Ground state of a quantum graph with one independent loop and two Dirichlet ends

The wires are BC, FH, HO of length 1; AB, BD, CE, CF, EF, EG, HI, IJ, IO of length 2. On each, the Hamiltonian is −d²/dx². At an end marked O, ψ = 0. At the vertices A to J, ψ is continuous and its outgoing slopes add up to zero. Bound the lowest level λ₁.

Bounds are rounded outwards (lower ones down, upper ones up), and the tabulated energies are rounded up. Gaps come from the printed bounds.

The total length is 21, and cutting AB, BC, BD, EG, FH or IJ would isolate a part from O, so rearrangement onto an interval with one free end gives λ₁ ≥ π²/1764 ≥ 0.00559.

The torsion function w solves −w″ = 1. Its vertex values, named after the vertices, obey Σ(own − neighbour's)/ℓ = Σℓ/2, summed over a vertex's wires, of lengths ℓ:

A − B = 2
−A + 4B − 2C − D = 5
−2B + 4C − E − F = 5
−B + D = 2
−C + 3E − F − G = 6
−C − E + 4F − 2H = 5
−E + G = 2
−2F + 5H − I = 4
−H + 3I − J = 6
−I + J = 2

So (A, B, C, D, E, F, G, H, I, J) = (92, 88, 79, 92, 75, 55, 79, 28, 22, 26)/2.

wire | ℓ | w, with x from the first end | maximum | ∫w | ∫w²
AB | 2 | 46 − x²/2 | 46 at A | 272/3 | 4110.9
BC | 1 | 44 − 4x − x²/2 | 44 at B | 251/6 | 1751.7
BD | 2 | 44 + 2x − x²/2 | 46 at D | 272/3 | 4110.9
CE | 2 | 79/2 − x²/2 | 79/2 at C | 233/3 | 3016.8
CF | 2 | 79/2 − 5x − x²/2 | 79/2 at C | 203/3 | 2313.4
EF | 2 | 75/2 − 4x − x²/2 | 75/2 at E | 197/3 | 2172.8
EG | 2 | 75/2 + 2x − x²/2 | 79/2 at G | 233/3 | 3016.8
FH | 1 | 55/2 − 13x − x²/2 | 55/2 at F | 125/6 | 449.2
HI | 2 | 14 − x/2 − x²/2 | 14 at H | 77/3 | 330.9
IJ | 2 | 11 + 2x − x²/2 | 13 at J | 74/3 | 304.9
HO | 1 | 14 − 27x/2 − x²/2 | 14 at H | 85/12 | 66.5
IO | 2 | 11 − 9x/2 − x²/2 | 11 at I | 35/3 | 88.3

For a positive function, the least value of −w″/w is a lower bound (Barta), so λ₁ ≥ 1/max w ≥ 0.02173. As a trial state, w gives λ₁ ≤ ∫w/∫w² ≈ 601.75/21733, at most 0.02769.

A bound on λ₂ comes from the trace of the Green function. Between vertices it is the inverse R of the conductance matrix, and 15R has the lower triangle

A: 92
B: 62 62
C: 47 47 47
D: 62 62 47 92
E: 37 37 37 37 47
F: 27 27 27 27 27 27
G: 37 37 37 37 47 27 77
H: 12 12 12 12 12 12 12 12
I: 6 6 6 6 6 6 6 6 18
J: 6 6 6 6 6 6 6 6 18 48

Setting ψ = 0 at all vertices lowers no level, and reduces Σ1/λₙ by T = Σℓ(Rᵤᵤ + Rᵤᵥ + Rᵥᵥ)/3 = (432 + 156 + 432 + 262 + 202 + 202 + 342 + 51 + 72 + 168 + 12 + 36)/45 = 263/5. It leaves the lowest levels π²/4 and π²/4. So 1/λ₁ ≤ T + 4/π², or λ₁ ≥ 0.01886, and 1/λ₂ ≤ T + 8/π² − 1/0.02769, or λ₂ ≥ 0.0578.

With more digits, the energy of w is 601.750/21733.2 ≈ 0.0276881, and its variance is 21/21733.2 − 0.0276881² ≈ 0.00019963. Temple's bound is 0.0276881 − 0.00019963/(0.0578 − 0.0276881), so λ₁ ≥ 0.02105, no better than Barta's 0.02173. Each further step solves −v″ = w and replaces w by v. The table gives its energy and variance, and Temple's bound both with λ₂ ≥ 0.0578 and with λ₂ ≥ 0.169, which an exact count of levels proves.

step | upper | variance | lower, with 0.0578 | with 0.169 | smaller gap/upper | time so far
1 | 0.02769 | 0.00019963 | 0.02105 | 0.02627 | 5.1% | <1 ms
2 | 0.0268328 | 2.82×10⁻⁶ | 0.026741 | 0.026812 | 0.078% | 2 ms
3 | 0.026815233 | 6.04×10⁻⁸ | 0.02681328 | 0.02681480 | 0.0016% | 4 ms
4 | 0.02681484637 | 1.35×10⁻⁹ | 0.0268148028 | 0.0268148368 | 3.6×10⁻⁵% | 6 ms